A Delsarte–Yudin test of the 5-element subsets of 10 objects as a ground state of 1/r⁶ on S⁸

N = 252 classical particles lie on the unit sphere in ℝ⁹, and r is the chord between two. The energy E sums 1/r⁶ over all 31626 pairs, and E₀ is its minimum. The candidate is the vectors in ℝ¹⁰ with 5 entries 5 and 5 entries −5, normalized, in the hyperplane of zero sum.

Bounds are rounded outwards (lower ones down, upper ones up). Unlike other decimals, differences from a bound (also as percentages) use its printed value.

Each has squared length 250. Moving j of the positive entries, in C(5, j) C(5, j) ways, lowers the dot product by 100j, so the inner product of the unit vectors is 1 − (2/5)j.

With t = x·y = 1 − r²/2, a pair has f(t) = 1/(2 − 2t)³. The zonal polynomials of S⁸ are P₁ = t, P₂ = (9t² − 1)/8, P₃ = (11t³ − 3t)/8, P₄ = (143t⁴ − 66t² + 3)/80, P₅ = (39t⁵ − 26t³ + 3t)/16, P₆ = (221t⁶ − 195t⁴ + 39t² − 1)/64, P₇ = (323t⁷ − 357t⁵ + 105t³ − 7t)/64, … Decimals are calculated from unrounded values, and then rounded.
t | partners n | f | P₂ | P₃ | P₄ | P₅
−1 | 1 | 1/64 | 1 | −1 | 1 | −1
−3/5 | 25 | 125/4096 | 7/25 | −9/125 | −87/3125 | 153/3125
−1/5 | 100 | 125/1728 | −2/25 | 8/125 | 23/3125 | −79/3125
1/5 | 100 | 125/512 | −2/25 | −8/125 | 23/3125 | 79/3125
3/5 | 25 | 125/64 | 7/25 | 9/125 | −87/3125 | −153/3125
So E/N = ½ Σ n f = 8986103/221184. The candidate's structure factors S_k = 1 + Σ n P_k are S₁ = 0, S₂ = 0, S₃ = 0, S₄ = 52/25, S₅ = 0, S₆ = 824/625, S₇ = 0, so it's a 3-design. Any configuration's S_k are sums of squares, and for h = Σ c_k P_k,
2E/N = 252c₀ − h(1) + Σ n (f − h) + Σ_(k≥1) c_k S_k.
A bound needs h ≤ f and c₁, c₂, … ≥ 0.

In an ideal 6-design, the 251 partners would have Σt = −1, Σt² = 27, Σt³ = −1, Σt⁴ = 73/11, Σt⁵ = −1, Σt⁶ = 277/143. Radau quadrature puts them at −1 and the roots of 1287t³ + 143t² − 297t − 13, that is at −1, −0.5186, −0.0432, 0.4507, with weights 0.46, 47.5, 136.5, 66.54. Let h touch f nearby. The divided differences of f at −1, −1/2, −1/2, 0, 0, 3/7, 3/7 start, order by order, with 1/64, 37/864, 1/16, 61/432, 107/432, 2093/2304, 74137/27648.
Newton's products expand as
t + 1 = 1 + P₁
(t + 1)(t + 1/2) = 11/18 + (3/2) P₁ + (8/9) P₂
(t + 1)(t + 1/2)² = 17/36 + (67/44) P₁ + (16/9) P₂ + (8/11) P₃
(t + 1)(t + 1/2)²t = 67/396 + (35/44) P₁ + (178/117) P₂ + (16/11) P₃ + (80/143) P₄
(t + 1)(t + 1/2)²t² = 35/396 + (255/572) P₁ + (122/117) P₂ + (46/33) P₃ + (160/143) P₄ + (16/39) P₅
(t + 1)(t + 1/2)²t²(t − 3/7) = 5/429 + (87/1001) P₁ + (74/273) P₂ + (128/231) P₃ + (12140/17017) P₄ + (176/273) P₅ + (64/221) P₆
So h = 156551/494208 + (781931/658944) P₁ + (141223/59904) P₂ + (366673/114048) P₃ + 3.0679 P₄ + (141617/67392) P₅ + (4361/5616) P₆. The slack f − h = (49/27648)(t + 1)(t + 1/2)²t²(t − 3/7)²(1913 − 3378t + 1513t²)/(1 − t)³ is nonnegative on [−1, 1). Hence E₀/N ≥ (252c₀ − h(1))/2 = (252 × 156551/494208 − 90007/6912)/2, and
33.40 ≤ E₀/N ≤ 40.63.

These bounds differ by 7.23, which is 26% of the 28.0 saved over random positions. Of the slack, 0.5% comes from t = −3/5, 2.1% from t = −1/5, 3.8% from t = 1/5, 42.3% from t = 3/5, 44.2% from S₄ and 7.1% from S₆. The candidate is not a ground state: numerical descent reaches a verified E/N ≤ 34.15, which is below the candidate's E/N by 6.48, or 90% of the gap. So 33.40 ≤ E₀/N ≤ 34.15.

Lower degrees give 15 (degree 1, contacts at −0.004), 19 (degree 2, contacts at −1, 0.104), 28 (degree 3, contacts at −0.345, 0.312), 30 (degree 4, contacts at −1, −0.245, 0.371) and 33.2 (degree 5, contacts at −0.558, −0.067, 0.443).